The Jordan–Wigner solution of an XY model with three-spin terms on an open chain of four sites

Each site has a spin ½ with Pauli matrices X, Y, Z, and a string is a product of these. Enclose the lowest eigenvalue E₀ of
  (a) H = X₁X₂ + 2X₂X₃ + X₃X₄ + Y₁Y₂ − 2Y₂Y₃ + Y₃Y₄ − X₁Z₂X₃ − X₂Z₃X₄
  (b) H = −3X₁X₂ − X₂X₃ + 2X₃X₄ − Y₁Y₂ − 2Y₂Y₃ − Y₃Y₄ − X₁Z₂X₃ − 2X₂Z₃X₄
  (c) H = −3X₁X₂ − 3X₂X₃ − 3X₃X₄ − 2Y₁Y₂ − 2Y₂Y₃ − 2Y₃Y₄ + 2X₁Z₂X₃ + 2X₂Z₃X₄

Bounds, including intermediate ones, are rounded outwards (lower ones down, upper ones up). Percentages come from the rounded numbers as printed.

(a) Let aⱼ = Z₁⋯Zⱼ₋₁Xⱼ and bⱼ = Z₁⋯Zⱼ₋₁Yⱼ, which all anticommute and square to 1. Then X₁X₂ = ia₂b₁, X₂X₃ = ia₃b₂, X₃X₄ = ia₄b₃, Y₁Y₂ = ia₁b₂, Y₂Y₃ = ia₂b₃, Y₃Y₄ = ia₃b₄, X₁Z₂X₃ = ia₃b₁, X₂Z₃X₄ = ia₄b₂. So H = Σ Mⱼₖ iaⱼbₖ. Rotating the a's and the b's separately makes M diagonal, so the levels are Σ ±ε over its singular values ε.

Here M = [[0, 1, 0, 0], [1, 0, −2, 0], [−1, 2, 0, 1], [0, −1, 1, 0]] and MMᵀ = [[1, 0, 2, −1], [0, 5, −1, −2], [2, −1, 6, −2], [−1, −2, −2, 2]], with characteristic polynomial x⁴ − 14x³ + 51x² − 18x + 1. Its roots x = ε² give
  0.26 < ε < 0.27, where it goes from about 0.012 to −0.047
  0.56 < ε < 0.57, where it goes from about −0.051 to 0.066
  2.45 < ε < 2.46, where it goes from about 0.87 to −1.7
  2.75 < ε < 2.76, where it goes from about −2.6 to 2.1
The lowest level is at least −0.27 − 0.57 − 2.46 − 2.76 = −6.06 and at most −6.020.

So −6.060 ≤ E₀ ≤ −6.020, and the gap 2ε to the next level is at least 0.52. The term-by-term bound, −10, is 65% deeper than this lower bound.

(b) Here M = [[0, −1, 0, 0], [−3, 0, −2, 0], [−1, −1, 0, −1], [0, −2, 2, 0]] and MMᵀ = [[1, 0, 1, 2], [0, 13, 3, −4], [1, 3, 3, 2], [2, −4, 2, 8]], with characteristic polynomial x⁴ − 25x³ + 157x² − 153x + 36. Its roots x = ε² give
  0.6 < ε < 0.61, where it goes from about 0.12 to −0.46
  0.87 < ε < 0.88, where it goes from about −0.37 to 0.42
  2.89 < ε < 2.9, where it goes from about 11 to −15
  3.93 < ε < 3.94, where it goes from about −79 to 45
The lowest level is at least −0.61 − 0.88 − 2.9 − 3.94 = −8.33 and at most −8.290.

So −8.330 ≤ E₀ ≤ −8.290, and the gap 2ε to the next level is at least 1.2. The term-by-term bound, −13, is 56% deeper than this lower bound.

(c) Here M = [[0, −2, 0, 0], [−3, 0, −2, 0], [2, −3, 0, −2], [0, 2, −3, 0]] and MMᵀ = [[4, 0, 6, −4], [0, 13, −6, 6], [6, −6, 17, −6], [−4, 6, −6, 13]], with characteristic polynomial x⁴ − 47x³ + 623x² − 2641x + 1296. Its roots x = ε² give
  0.74 < ε < 0.75, where it goes from about 29 to −0.71
  2.79 < ε < 2.8, where it goes from about −9.3 to 13
  3.23 < ε < 3.24, where it goes from about 29 to −0.93
  5.3 < ε < 5.31, where it goes from about −441 to 611
The lowest level is at least −0.75 − 2.8 − 3.24 − 5.31 = −12.1 and at most −12.060.

So −12.100 ≤ E₀ ≤ −12.060, and the gap 2ε to the next level is at least 1.48. The term-by-term bound, −19, is 57% deeper than this lower bound.